Testing seven moments of four fermion modes

The c are fermion operators, and n = c†c. Does any state have these means?
  (a) ⟨n₁⟩ = 0.7, ⟨n₃⟩ = 1, ⟨n₄⟩ = 0.6, ⟨n₁n₃⟩ = 0.6, ⟨n₂n₄⟩ = 0.1, ⟨c†₁c†₂c₄c₃⟩ = −0.2, ⟨c†₁c†₄c₃c₂⟩ = −0.3
  (b) ⟨n₁⟩ = 0.6, ⟨n₃⟩ = 0.6, ⟨n₄⟩ = 0.8, ⟨n₁n₃⟩ = 0.3, ⟨n₂n₄⟩ = 0.2, ⟨c†₁c†₂c₄c₃⟩ = −0.4, ⟨c†₁c†₄c₃c₂⟩ = 0.2
  (c) ⟨n₁⟩ = 0.16, ⟨n₃⟩ = 0.2, ⟨n₄⟩ = 0.8, ⟨n₁n₃⟩ = 0, ⟨n₂n₄⟩ = 0.64, ⟨c†₁c†₂c₄c₃⟩ = 0.16, ⟨c†₁c†₄c₃c₂⟩ = −0.1
  (d) ⟨n₁⟩ = 0.9, ⟨n₃⟩ = 0.56, ⟨n₄⟩ = 0.94, ⟨n₁n₃⟩ = 0.36, ⟨n₂n₄⟩ = 0.7, ⟨c†₁c†₂c₄c₃⟩ = −0.24, ⟨c†₁c†₄c₃c₂⟩ = 0.2

(a) For A = x₁·c†₁c₃ + x₂·c†₂c₄ + x₃·c†₃c₁ with real x, every state has ⟨A†A⟩ = xᵀMx ≥ 0 (the G condition). Here Mᵢⱼ is the real part of ⟨Oᵢ†Oⱼ⟩, for the operators O in A. The given means are real, so the adjoint of each operator has the same mean:
  M₁₁ = ⟨n₃⟩ − ⟨n₁n₃⟩; M₁₂ = −⟨c†₁c†₄c₃c₂⟩; M₁₃ = 0
  M₂₂ = ⟨n₄⟩ − ⟨n₂n₄⟩; M₂₃ = ⟨c†₁c†₂c₄c₃⟩
  M₃₃ = ⟨n₁⟩ − ⟨n₁n₃⟩
With the given numbers, M = [[0.4, 0.3, 0], [0.3, 0.5, −0.2], [0, −0.2, 0.1]]. No principal 2 × 2 minor is negative. Completing squares,
  10xᵀMx = (−2x₂ + x₃)² + (3x₁ + x₂)² − 5x₁².

The squared forms are independent, so a negative coefficient makes xᵀMx negative for some x, and no state has these means. For example, A = c†₁c₃ − c†₂c₄ − 2c†₃c₁ demands 4⟨n₁⟩ + ⟨n₃⟩ + ⟨n₄⟩ − 5⟨n₁n₃⟩ − ⟨n₂n₄⟩ + 4⟨c†₁c†₂c₄c₃⟩ + 2⟨c†₁c†₄c₃c₂⟩ ≥ 0, but 4·0.7 + 1 + 0.6 − 5·0.6 − 0.1 + 4·(−0.2) + 2·(−0.3) = −0.1.

(b) With the given numbers, M = [[0.3, −0.2, 0], [−0.2, 0.6, −0.4], [0, −0.4, 0.3]]. Completing squares,
  10xᵀMx = (1/3)(3x₁ − 2x₂)² + (1/3)(−4x₂ + 3x₃)² − (2/3)x₂².

No state has these means: A = c†₁c₃ + 2c†₂c₄ + 2c†₃c₁ demands 4⟨n₁⟩ + ⟨n₃⟩ + 4⟨n₄⟩ − 5⟨n₁n₃⟩ − 4⟨n₂n₄⟩ + 8⟨c†₁c†₂c₄c₃⟩ − 4⟨c†₁c†₄c₃c₂⟩ ≥ 0, but 4·0.6 + 0.6 + 4·0.8 − 5·0.3 − 4·0.2 + 8·(−0.4) − 4·0.2 = −0.1.

(c) With the given numbers, M = [[0.2, 0.1, 0], [0.1, 0.16, 0.16], [0, 0.16, 0.16]]. Completing squares,
  50xᵀMx = 8(x₂ + x₃)² + (5/2)(2x₁ + x₂)² − (5/2)x₂².

No state has these means: A = c†₁c₃ − 2c†₂c₄ + c†₃c₁ demands ⟨n₁⟩ + ⟨n₃⟩ + 4⟨n₄⟩ − 2⟨n₁n₃⟩ − 4⟨n₂n₄⟩ − 4⟨c†₁c†₂c₄c₃⟩ + 4⟨c†₁c†₄c₃c₂⟩ ≥ 0, but 0.16 + 0.2 + 4·0.8 − 4·0.64 − 4·0.16 + 4·(−0.1) = −0.04.

(d) With the given numbers, M = [[0.2, −0.2, 0], [−0.2, 0.24, −0.24], [0, −0.24, 0.54]]. Completing squares,
  50xᵀMx = 10(x₁ − x₂)² + 2(x₂ − 6x₃)² − 45x₃².

No state has these means: A = c†₁c₃ + 2c†₂c₄ + c†₃c₁ demands ⟨n₁⟩ + ⟨n₃⟩ + 4⟨n₄⟩ − 2⟨n₁n₃⟩ − 4⟨n₂n₄⟩ + 4⟨c†₁c†₂c₄c₃⟩ − 4⟨c†₁c†₄c₃c₂⟩ ≥ 0, but 0.9 + 0.56 + 4·0.94 − 2·0.36 − 4·0.7 + 4·(−0.24) − 4·0.2 = −0.06.